Entropy of multiple bonds with restricted valence on the square lattice

Each edge of the infinite square lattice has a bond order from 0 to 2, and the four orders at a vertex must sum to 1, 2, 3, 4, 5 or 6. All such assignments have weight 1. Bound κ = lim Z^(1/N), where Z sums these weights on a rectangle of N vertices, with the outgoing edges free. The entropy per vertex is ln κ.

Bounds are rounded outwards (lower ones down, upper ones up), and the gaps between them come from the printed numbers.

Let λₙ and μₙ be the growth factors of Z per row on an open strip and on a cylinder, with rows of n vertices. Building Z column by column instead uses a matrix S that is symmetric, because the weights are mirror symmetric. Rayleigh's principle for S, with half of a strip as trial vector, gives κ^(n−m) ≥ λₙ/λₘ for even m < n, and tr Sⁿ gives κⁿ ≤ μₙ for even n (Calkin–Wilf).

Each growth factor is the top eigenvalue of a transfer matrix T, in which a row stands for the n edges that lead to the next. Rows equivalent under spatial symmetry form one class. Entry (i, j) sums the weights of all rows of class j that can follow one of class i. Rows that are forbidden, or that nothing can follow, are left out.

With no vertices a row is one free edge, so λ₀ = 3.
Strip of 1, on 0, 1, 2: T = [8 9 9; 9 9 8; 9 8 6] has the characteristic factor x³ − 23x² − 52x − 1, so λ₁ ≈ 25.075.
Strip of 2, on 00, 01, 02, 11, 12, 22: T = [22 48 48 27 54 27; 24 51 48 27 51 24; 24 48 42 24 42 18; 27 54 48 27 48 22; 27 51 42 24 40 17; 27 48 36 22 34 14] maps (58, 58, 51, 58, 52, 47) to (12151, 12144, 10740, 12242, 10937, 9888), so 12144/58 ≤ λ₂ ≤ 12242/58. Numerically, λ₂ ≈ 210.13.
Cylinder of 2, joined both ways round, on 00, 01, 02, 11, 12, 22: T = [8 16 16 9 18 9; 8 17 16 9 17 8; 8 16 14 8 14 6; 9 18 16 9 16 8; 9 17 14 8 14 6; 9 16 12 8 12 6] maps (47, 46, 41, 47, 42, 39) to (3298, 3263, 2884, 3314, 2977, 2765), so 3298/47 ≤ μ₂ ≤ 3263/46. Numerically, μ₂ ≈ 70.651.
Strip of 3, on 000, 001, 002, 010, 011, 012, 020, 021, 022, 101, 102, 111, 112, 121, 122, 202, 212, 222: T = [60 132 132 64 144 144 64 144 144 72 144 81 162 81 162 72 81 81; 66 138 130 72 153 145 72 153 145 72 135 81 153 81 153 63 72 72; 66 130 114 72 145 129 72 145 129 63 108 72 126 72 126 45 54 54; 64 144 144 64 144 144 55 126 126 81 162 81 162 72 144 81 81 72; 72 153 145 72 153 145 63 135 130 81 153 81 153 72 138 72 72 66; 72 145 129 72 145 129 63 130 117 72 126 72 126 66 117 54 54 51; 64 144 144 55 126 126 37 90 90 81 162 72 144 54 108 81 72 54; 72 153 145 63 135 130 45 99 97 81 153 72 138 54 105 72 66 51; 72 145 129 63 130 117 45 97 90 72 126 66 117 51 93 54 51 42; 72 144 126 81 162 144 81 162 144 72 126 81 144 81 144 55 64 64; 72 135 108 81 153 126 81 153 126 63 100 72 118 72 118 39 48 48; 81 162 144 81 162 144 72 144 132 81 144 81 144 72 132 64 64 60; 81 153 126 81 153 126 72 138 117 72 118 72 118 66 111 48 48 46; 81 162 144 72 144 132 54 108 102 81 144 72 132 54 102 64 60 48; 81 153 126 72 138 117 54 105 93 72 118 66 111 51 90 48 46 39; 72 126 90 81 144 108 81 144 108 55 78 64 96 64 96 27 36 36; 81 144 108 81 144 108 72 132 102 64 96 64 96 60 92 36 36 35; 81 144 108 72 132 102 54 102 84 64 96 60 92 48 78 36 35 31] maps (48, 48, 43, 48, 49, 43, 42, 43, 39, 48, 43, 49, 44, 44, 40, 38, 39, 36) to (85308, 85268, 75416, 84846, 85520, 76394, 74586, 75983, 68732, 85181, 75292, 86159, 76920, 77306, 69823, 66504, 68622, 62953), so 85520/49 ≤ λ₃ ≤ 85308/48. Numerically, λ₃ ≈ 1760.7.
Cylinder of 3, on 000, 001, 002, 011, 012, 022, 111, 112, 122, 222: T = [20 66 66 72 144 72 27 81 81 27; 22 70 67 75 144 69 27 78 75 24; 22 67 61 69 126 57 24 66 60 18; 24 75 69 78 144 67 27 75 70 22; 24 72 63 72 127 56 24 64 57 17; 24 69 57 67 112 47 22 56 48 14; 27 81 72 81 144 66 27 72 66 20; 27 78 66 75 128 56 24 62 54 16; 27 75 60 70 114 48 22 54 46 13; 27 72 54 66 102 42 20 48 39 11] maps (56, 56, 49, 56, 50, 45, 57, 51, 46, 42) to (33052, 32915, 28952, 33016, 29333, 26374, 33369, 29920, 27102, 24720), so 33369/57 ≤ μ₃ ≤ 28952/49. Numerically, μ₃ ≈ 587.98.

Each eigenvalue lies between a Rayleigh quotient and the largest ratio (Tv)ᵢ/vᵢ of a positive vector (Collatz–Wielandt), and what follows uses those enclosures unrounded, or the exact values. The table takes the best m, and gives the least gap so far in ln κ over the entropy, Δ ≈ 2.13 per vertex. The time at n = 5 includes finding μ₅.
n | m | κ ≥ | κ ≤ | gap/Δ | time
1 | 0 | 8.3584 | – | – | <0.01 s
2 | 0 | 8.3692 | 8.4054 | 0.20% | <0.01 s
3 | 2 | 8.3789 | – | 0.15% | <0.01 s
4 | 2 | 8.37898 | 8.37911 | 0.00073% | <0.01 s
5 | 4 | 8.379014 | – | 0.00054% | 0.01 s
6 | 4 | 8.37901462 | 8.37901516 | 3.0×10⁻⁶% | 0.03 s
7 | 6 | 8.37901475 | – | 2.3×10⁻⁶% | 0.02 s
8 | 6 | 8.3790147588 | 8.3790147616 | 1.6×10⁻⁸% | 0.2 s

Parity matters here: λ₂/λ₁ = 8.38001 exceeds κ and μ₃^(1/3) = 8.3776 is below κ.

Altogether 2.12573033703 ≤ ln κ ≤ 2.12573033737. With activities exp(∓0.00005/2) for state 2, μ₈ gives κ ≤ 8.3788937210 and κ ≤ 8.3791358055. By convexity, with κ ≥ 8.3790147588, its share ρ of the edges obeys 0.288909 ≤ ρ ≤ 0.288927.